Moment hierarchy for the spin-3/2 Heisenberg model on the rectangular lattice, J = (0.4, 1)

Spins 3/2 sit on the infinite rectangular lattice (a square lattice of coupled chains). Its 2D cell has one site (A), and A(1,0) is A shifted by (1,0) cells. Each cell's two bonds form two symmetry classes:
class 1, J₁ = 0.4: A–A(1,0) (making chains)
class 2, J₂ = 1: A–A(0,1) (making chains)
H = Σ J Sᵢ·Sⱼ counts each bond once, with ħ = 1. Bound the ground-state energy per site, e.

Bounds and proved ranges are rounded outwards (lower ends down, upper ends up), and a tiny safety margin can shift even round values. Gaps and percentages come from the printed numbers.

Let c₁, c₂ be the means of ⟨S·S⟩ over each class. Then e = 0.4 c₁ + c₂. Squares give a first bound. Their four-spin terms cancel by S×S = iS, and an unbonded pair is given its extreme S·S.
Let S be A's spin, and L₁ the sum over A(1,0), A(−1,0) and L₂ the sum over A(0,1), A(0,−1). For U = −4.97 S − 0.56 L₁ − 1.5 L₂ + iS×(0.37 L₁ + L₂) and V = 7.45 + S·(0.37 L₁ + L₂),
  0 ≤ U†·U + V² = 148.130875 + 14.2059 S·L₁ + 35.75 S·L₂ + 0.826975 L₁² + 4.455 L₁·L₂ + 6L₂².
On average S·L₁ = 2c₁, S·L₂ = 2c₂, L₁² ≤ 12, L₁·L₂ ≤ 9 and L₂² ≤ 12, so 28.4118 c₁ + 71.5 c₂ ≥ −270.149575.
Multiplying by 0.01399 gives e ≥ −3.7794 + R, with the remainder R = 0.00252 c₁ − 0.00029 c₂ (rounded away from zero). Since c₁ ≥ −15/4 and c₂ ≤ 9/4, R ≥ −0.01011. So e ≥ −3.7896.

Any state bounds e from above. These repeat a unit along the given cell vectors, perhaps with commuting or disjoint gates on top, so that interval arithmetic can evaluate them on the infinite lattice.
optimized unit | repeated by | e ≤
two unentangled spins | (1,1) (1,−1) | −3.15 + 10⁻⁶
two spins with 4 commuting gates exp(−iθSᶻSᶻ), one a bond, in local axes | (1,1) (1,−1) | −3.4795
one 8-site cluster | (2,−2) (1,3) | −3.4314
one 8-site and one 6-site cluster joined by four 2-site gates | (4,−2) (1,3) | −3.4820

The matrix ⟨P†Q⟩ over any list of operators is positive semidefinite in every state. A ground state averaged over symmetries keeps its energy, so entries can be equated under translations and 4 point operations, and many vanish or coincide by spin symmetries and time reversal. Optimizing over the remaining entries, or moments, is a semidefinite program, whose dual certificate is verified in interval arithmetic. The list is centred on A, with 1 included, and reach is the sum of an operator's sites' distances from the centre, in bonds. For example, with A, A(1,0), A(0,1) as sites 0 to 2, the matrix's real part, summed over components, includes
P \ Q | S₀ | S₁ | S₂ | iS₀×S₁ | iS₀×S₂
S₀ | 15/4 | c₁ | c₂ | −c₁ | −c₂
S₁ | c₁ | 15/4 | ⟨S₁·S₂⟩ | c₁ | 0
S₂ | c₂ | ⟨S₁·S₂⟩ | 15/4 | 0 | c₂
iS₀×S₁ | −c₁ | c₁ | 0 | 225/16 − c₁ − ⟨(S₀·S₁)²⟩ | (15/4)⟨S₁·S₂⟩ − Re⟨(S₀·S₁)(S₀·S₂)⟩
iS₀×S₂ | −c₂ | 0 | c₂ | (15/4)⟨S₁·S₂⟩ − Re⟨(S₀·S₁)(S₀·S₂)⟩ | 225/16 − c₂ − ⟨(S₀·S₂)²⟩

rung | operators added (how many) | moments | e ≥ | relative gap to −3.4820 | uncertified c₁, c₂ | seconds
1 | Sᵢ to reach 1 (5) | 5 | −5.2501 | 51% | −3.75, −3.75 | <0.1
2 | Sᵢ to reach 6 (85) | 90 | −5.2501 | 51% | −3.75, −3.75 | <0.1
3 | Sᵢ·Sⱼ on bonds to reach 7 (64) | 188 | −5.2501 | 51% | −3.75, −3.75 | 0.1
4 | Sᵢ×Sⱼ on bonds to reach 7 (64) | 371 | −3.6239 | 4.1% | −2.26, −2.72 | 0.5
5 | rank-2 SᵢSⱼ on bonds to reach 7 (64) | 371 | −3.6239 | 4.1% | −2.26, −2.72 | 0.6
6 | products of spins two steps apart to reach 2 (42) | 671 | −3.6002 | 3.4% | −2.22, −2.71 | 0.9
7 | three-spin products to reach 4 (88) | 1365 | −3.5845 | 2.9% | −2.22, −2.70 | 2
8 | Sᵢ to reach 8 (145); Sᵢ·Sⱼ on bonds to reach 15 (256); Sᵢ×Sⱼ on bonds to reach 11 (144); rank-2 SᵢSⱼ on bonds to reach 15 (256); products of spins two steps apart to reach 6 (282); three-spin products to reach 5 (136) | 4889 | −3.5772 | 2.7% | −2.21, −2.69 | 120
Rank 2 is the symmetric traceless part of the tensor product, and pairs two steps apart get all three products. Three-spin products live on connected triples, as Sᵢ(Sⱼ·Sₖ) and Sᵢ·(Sⱼ×Sₖ). The levels of a two-arm star require 2c₁ ≥ −6, but rungs 1, 2 and 3 have −7.50, −7.50 and −7.50. Rung 4 has −4.52.

Starting from rung 7's −3.5845, each group of operators is either dropped or extended by one shell, and the extensions' gains were used to choose rung 8:
operators | e ≥ if dropped | next reach (how many) | moments | e ≥ if extended
Sᵢ | −3.6310 | 7 (113) | 1542 | −3.5835
Sᵢ·Sⱼ on bonds | −3.5904 | 9 (100) | 1466 | −3.5845
Sᵢ×Sⱼ on bonds | −3.6260 | 9 (100) | 1565 | −3.5826
rank-2 SᵢSⱼ on bonds | −3.5845 | 9 (100) | 1666 | −3.5845
products of spins two steps apart | −3.5924 | 4 (138) | 1713 | −3.5828
three-spin products | −3.6002 | 5 (136) | 1893 | −3.5838
Dropping Sᵢ costs most, 0.0465 or 45% of that rung's gap. Of the extensions that were run, that of Sᵢ×Sⱼ on bonds gains most, 0.0019 or 1.9% of that rung's gap.

Rung 8 raises the −3.7896 worked out above to −3.5772, with a separate certificate that isn't printed. So −3.5772 ≤ e ≤ −3.4820, which is 0.3320 to 0.4272 below the unentangled state's −3.15. Quantum Monte Carlo on 900 sites at temperature 1/20 gives an uncertified −3.5581 ± 0.0006, 20% of the way from the lower bound to the upper. Minimizing and maximizing a mean under rung 7 and e ≤ −3.4820 bounds it too.
symmetry-averaged mean | rung 8, uncertified | best trial state | proved range
c₁ | −2.213 | −1.977 | −2.558 to −1.653
c₂ | −2.692 | −2.691 | −2.821 to −2.458
S·S on A–A(1,1) (2 steps) | 2.004 | not run | 1.541 to 2.211
S·S on A–A(2,0) (2 steps) | 1.853 | not run | 0.710 to 2.201
S·S on A–A(2,1) (3 steps) | −1.854 | not run | −2.319 to −0.697
S·S on A–A(1,2) (3 steps) | −1.931 | not run | −2.320 to −1.333
S·S on A–A(2,2) (4 steps) | 1.829 | not run | not run

At other values of J₁, rung 7 and a state with commuting gates, its repeating unit and angles chosen afresh for each row, give these bounds, beside the rung's uncertified means:
J₁ | e ≥ | e ≤ | relative gap | c₁ | c₂ | S·S on A–A(1,1)
−0.2 | −3.1510 | −3.0382 | 3.7% | 1.79 | −2.79 | −1.83
0 | −2.8738 | −2.6545 | 8.3% | 0.00 | −2.87 | 0.00
0.2 | −3.1656 | −3.0493 | 3.8% | −1.93 | −2.78 | 1.82
0.6 | −4.0434 | −3.9342 | 2.8% | −2.36 | −2.63 | 2.08
0.8 | −4.5248 | −4.4060 | 2.7% | −2.45 | −2.57 | 2.10
1.2 | −5.5279 | −5.3832 | 2.7% | −2.56 | −2.46 | 2.10